Laser alignment of difluoroborane at 2000 GW/cm²

Treat difluoroborane (SMILES FBF) as a rigid rotor with polarizabilities 2.72, 2.62 and 2.13 Å³ along its principal axes of inertia a, b and c (B3LYP/def2-TZVPPD), in a linearly polarized, nonresonant laser. With no angular momentum about the polarization, a state is a function of the polarization's direction n = (x, y, z) in that frame. In GHz, with L = −i n×∇ on the unit sphere, rounded rotational constants, a coupling of 0.3163 per Å³·GW/cm² and an isotropic shift dropped,

H = 74.2 L_x² + 10.4 L_y² + 9.13 L_z² − 373x² − 310y².

Ignoring nuclear spin, bound the ground level E, the distance δ to the lowest level that is odd under n → −n, and the alignment ⟨x²⟩. All claims are about this model, not about experiment.

Bounds, including derived ones, are rounded outwards (lower ones down, upper ones up). Percentages come from the printed numbers.

Write X = x², Y = y² and Z = z², so that X + Y + Z = 1. Since ‖(iL_x − w·yz)ψ‖² ≥ 0, L_x² ≥ w(Z − Y) − w²YZ for any real w, and cyclically for the other axes. The choices w = (−1.3, 4.6, −3.25) give

74.2 L_x² ≥ −96.46(Z − Y) − 125.398YZ,
10.4 L_y² ≥ 47.84(X − Z) − 220.064ZX,
9.13 L_z² ≥ −29.6725(Y − X) − 96.435625XY,

so H ≥ U ≈ −295.488X − 243.213Y − 144.3Z − 125.398YZ − 220.064ZX − 96.436XY. A quadratic on a triangle is lowest at a corner, or at a stationary point of an edge or of the inside. The corners give −295.488, −243.213 and −144.300, and the stationary points −244.611 at (0, 0.894, 0.106), −300.877 at (0.844, 0, 0.156), −300.543 at (0.771, 0.229, 0) and −301.801 at (0.77, 0.13, 0.1). Hence E ≥ −301.81, where the potential alone gives −373.

The table shows what each square is worth, with the other w's optimized again. If the w's add to zero, U is the local energy of the exponential of a quadratic form, as in Barta's method. Slack is the distance to the best upper bound below, −293.65913743, relative to the zero-point energy 79.3.

choice | bound | slack
all three free | −301.81 | 10%
sum zero: (−1.3, 4.6, −3.3) | −301.85 | 10%
without 74.2 L_x² | −314.4 | 26%
without 10.4 L_y² | −329.7 | 45%
without 9.13 L_z² | −317.7 | 30%

Here the third free parameter gains almost nothing over Barta's form.

From above, |x|³ has ⟨x²⟩ = 7/9 and energy 19.53·9/5 − 373·7/9 − 310/9, so E ≤ −289.40, too high by 5.4% of the zero-point energy. To converge, keep the spherical harmonics of one parity up to degree J (Ritz's upper bound), and among the rest replace the potential by −373. That lowers H and leaves only degree J + 2 coupled, while higher degrees lie above 9.13(J + 4)(J + 5) − 373.

J (even, odd) | E | odd level | δ | time
0, 1 | [−355, −227] | [−323, −266] | [−96, 89] | 10 ms
2, 3 | [−301, −286] | [−294.0, −291.2] | [−8, 10] | 10 ms
4, 5 | [−293.77, −293.38] | [−292.947, −292.898] | [0.43, 0.88] | 10 ms
6, 7 | [−293.6600, −293.6555] | [−292.93562, −292.93524] | [0.7198, 0.7248] | 20 ms
8, 9 | [−293.659141, −293.659116] | [−292.9355567, −292.9355551] | [0.723559, 0.723586] | 30 ms
10, 11 | [−293.65913752, −293.65913743] | [−292.93555647, −292.93555645] | [0.723580, 0.723582] | 40 ms

This passes the three squares at J = 2. Without the laser δ would be 19.53, so it is now 0.037 of that. E is concave in the coefficient 373 of −x², with slope −⟨x²⟩. It is at least −290.604 at 369 and −296.728 at 377, and at most −293.659 midway. So (−290.604 + 293.659)/4 ≤ ⟨x²⟩ ≤ (−293.659 + 296.728)/4, and the a axis of difluoroborane has 0.7637 ≤ ⟨x²⟩ ≤ 0.7673. The last Ritz state has means (0.766, 0.134, 0.1) for (X, Y, Z), uncertified.

Gaps and ratios use the printed bounds unless stated. Intermediate decimals and uncertified values are each rounded from full precision.